Casimir bounds for V₉ as a wheel of 8 with spokes to alternate sites

All 9 sites are V⁴⁺ (s = 1/2). H = Σ J Sᵢ·Sⱼ over 12 bonds (model values, cm⁻¹):
J = 120 on 1–9, 3–9, 5–9, 7–9
J = 60 on 1–2, 1–8, 2–3, 3–4, 4–5, 5–6, 6–7, 7–8
Bound E₀, the lowest of its 512 energies, by splitting H into solvable pieces.

Bounds are rounded outwards (lower ones down, upper ones up). Gaps, the slack and its shares come from the printed numbers.

If H is a sum of pieces, E₀ is at least the sum of their lowest eigenvalues. S(A) sums the spins on the sites A, so S(A)² = Σ s(s+1) + 2Σ Sᵢ·Sⱼ. Two such spins of sizes a and b, coupled to c (written a ⊗ b → c), have S(A)·S(B) = [c(c+1) − a(a+1) − b(b+1)]/2. Images are under the 8 symmetries generated by (2 8)(3 7)(4 6) and (1 3)(4 8)(5 7).

Minimizing each bond, E₀ ≥ −8×60×(1/2)×(1/2 + 1) − 4×120×(1/2)×(1/2 + 1) = −720. That would need S₉·S(1,3,5,7) = −4×0.75 = −3, below its minimum −1.5.

A star is a site with some of its neighbours. A linear program shares the couplings among stars:
  60 S₉·S(1,3,5,7) ≥ −60×(1/2)×(2 + 1) = −90
  60 S₁·S(2,8,9) ≥ −60×(1/2)×(3/2 + 1) = −75; likewise S₃·S(2,4,9), S₅·S(4,6,9) and S₇·S(6,8,9)
Pairs in several pieces get their full J: 2×60 = 120 on 1–9 (and pairs equivalent by symmetry). So E₀ ≥ −90 − 4×75 = −390. Bicliques such as S(1,3)·S(2,9) gain nothing.

Any state's mean energy bounds E₀ from above. A collinear state with 2, 4, 6, 8, 9 down satisfies every bond and gives −4×30 − 8×15 = −240. In a coupled state Sᵢ acts as gᵢS(A) (projection theorem), with g = 1 at first. Joining A to B adds the energy K times the product S(A)·S(B), where K = Σ J gᵢgⱼ over the bonds between them:
  Align S(2,8,9) to 3/2: g = 1/3.
  Align S(5,7) to 1: g = 1/2.
  S₁ with S(2,8,9), 1/2 ⊗ 3/2 → 1: product (2 − 0.75 − 3.75)/2 = −1.25, K = 2×60×(1/3) + 120×(1/3) = 80, energy −100; g scales by (0.75 − 1.25)/2 = −1/4 and 5/4.
  S(1,2,8,9) with S₄, 1 ⊗ 1/2 → 3/2: product (3.75 − 2 − 0.75)/2 = 0.5, K = 0, energy 0; g scales by (2 + 0.5)/3.75 = 2/3 and 1/3.
  S(1,2,4,8,9) with S₃, 3/2 ⊗ 1/2 → 1: product (2 − 3.75 − 0.75)/2 = −1.25, K = 60×(5/18) + 60×(1/3) + 120×(5/18) = 70, energy −87.5; g scales by (3.75 − 1.25)/2 = 5/4 and −1/4.
  S(1,2,3,4,8,9) with S₆, 1 ⊗ 1/2 → 3/2: product (3.75 − 2 − 0.75)/2 = 0.5, K = 0, energy 0; g scales by (2 + 0.5)/3.75 = 2/3 and 1/3.
  S(1,2,3,4,6,8,9) with S(5,7), 3/2 ⊗ 1 → 1/2: product (0.75 − 3.75 − 2)/2 = −2.5, K = 60×(5/18)×(1/2) + 2×60×(1/3)×(1/2) + 60×(25/108)×(1/2) + 2×120×(25/108)×(1/2) = 1135/18, energy −5675/36.
So E₀ ≤ −100 − 87.5 − 5675/36 = −12425/36, with S = 1/2.

method | certified E₀ | relative gap to −369.33
12 bonds | ≥ −720.00 | 95%
+ 31 stars | ≥ −390.00 | 5.6%
+ 4 bicliques | ≥ −390.00 | 5.6%
+ mixtures of S(A)², S(B)², S(A)·S(B) (<0.1 s) | ≥ −390.00 | 5.6%
SDP, ⟨O†O⟩ ≥ 0 for O linear in the spins (8 moments, <0.1 s) | ≥ −720.01 | 95%
SDP, O quadratic (67 moments, 0.1 s) | ≥ −371.88 | 0.69%
collinear | ≤ −240.00 | 35%
coupled | ≤ −345.13 | 6.6%
diagonalization (blocks ≤ 48, <0.1 s) | −369.34 to −369.33 | 0

Uncertified ⟨Sᵢ·Sⱼ⟩, averaged over images, in the ground state (coupled state in brackets): −0.413 (−0.383) on 1–2, −0.356 (−0.336) on 1–9. The last split's slack, −369.33 + 390 = 20.67, divides among its pieces by how far their means in that state (from unrounded correlations) exceed their minima:
piece | mean | minimum | share with images
60 S₁·S(2,8,9) | −70.95 | −75 | 78%
60 S₉·S(1,3,5,7) | −85.5 | −90 | 22%

Diagonalization finds S = 1/2 for the ground state. It puts other total spins, led by 3/2, above −306.56, so at least 62.77 cm⁻¹ higher.